112 electrons in a three-dimensional parabolic dot

N = 112 electrons have H = Σ½(pᵢ² + rᵢ²) + ΣV(rᵢⱼ) on ℝ³, in oscillator units, with V = 1/r for each of 6216 pair distances r. This is Hooke's atom with ω = 1 in atomic units. E is the ground-state energy.

Bounds are rounded outwards (lower ones down, upper ones up), and the constants in the tangent bound in the safe direction. Gaps come from the printed numbers.

Filling shells gives 2 × 1.5 + 6 × 2.5 + 12 × 3.5 + 20 × 4.5 + 30 × 5.5 + 42 × 6.5 = 588 for V = 0, of which 586.5 is internal. Keeping fractions x of the internal kinetic energy and y of the trap leaves 586.5√(xy).

Tangent: convexity in r² gives 1/r ≥ 3/(2 × 5.1) − r²/(2 × 5.1³). Over 6216 pairs that uses 112 × 1/5.1³ ≤ 0.844321 of the trap, so E ≥ 1.5 + 586.5√0.155679 + 9324/5.1, at least 2061.14.

Pairs: give them 0.15 of the kinetic energy and 0.86 of the trap, as 0.3p²/112 + 0.86r²/224 + 1/r each. Its levels are certified to be at least 0.3015 if even and 0.3017 if odd, and the Young diagram [2⁵⁶] allows the most even pairs, (6216 − 3024)/2 = 1596. So E ≥ 1.5 + 586.5√(0.85 × 0.14) + 1596 × 0.3015 + 4620 × 0.3017 ≥ 2078.86. Giving them everything, as Hall and Post do, yields 2039.81.

Onsager: centre a countercharge 112 on the centre of mass, ρ = 0, filling a ball of radius 5.05. Its potential is at least 168(1 − ρ²/76.5075)/5.05, and its self-energy is 7526.4/5.05. Spreading each electron in a ball of radius 5.05/∛112 costs at most 0.9∛112/5.05. As field energy is positive, ΣV + 0.869649 × ½Σρᵢ² ≥ 1 × (2235.5644 − 96.2148) up to rounding, so E ≥ 1.5 + 586.5√0.130351 + 2139.3496, at least 2352.60.

From above, take the closed-shell determinant at internal frequency Ω. By relative quanta q, with 1/r in units of √(Ω/2π):
q | pairs | ⟨1/r⟩ | product
0 | 24311/128 | 2 | 379.859
1 | 68859/64 | 4/3 | 1434.563
2 | 60627/128 | 7/6 | 552.590
3 | 24465/16 | 1 | 1529.063
4 | 30975/64 | 11/12 | 443.652
5 | 39249/32 | 5/6 | 1022.109
6 | 19943/64 | 25/32 | 243.445
7 | 10017/16 | 35/48 | 456.504
8 | 15435/128 | 133/192 | 83.531
9 | 10395/64 | 21/32 | 106.589
10 | 2079/128 | 161/256 | 10.215
The sum is 6262.120, so the energy is 1.5 + 293.25(Ω + 1/Ω) + 2498.224√Ω, and Ω = 0.35 gives E ≤ 2419.97.

Relative to the shift 2419.97 − 588, the gaps are 20% for the tangent, 19% for pairs and 3.7% for Onsager, so 2352.60 ≤ E ≤ 2419.97.

For other N:
N | free | tangent point | tangent bound | radius | Onsager | Ω | upper
56 | 238 | 4.2 | 668.35 | 4.1 | 745.26 | 0.43 | 775.30
111 | 581.5 | 5.1 | 2031.40 | 5.05 | 2317.80 | 0.35 | 2384.67
113 | 595.5 | 5.15 | 2091.46 | 5.05 | 2387.77 | 0.35 | 2456.06
224 | 1484 | 6.3 | 6426.64 | 6.25 | 7456.75 | 0.28 | 7615.64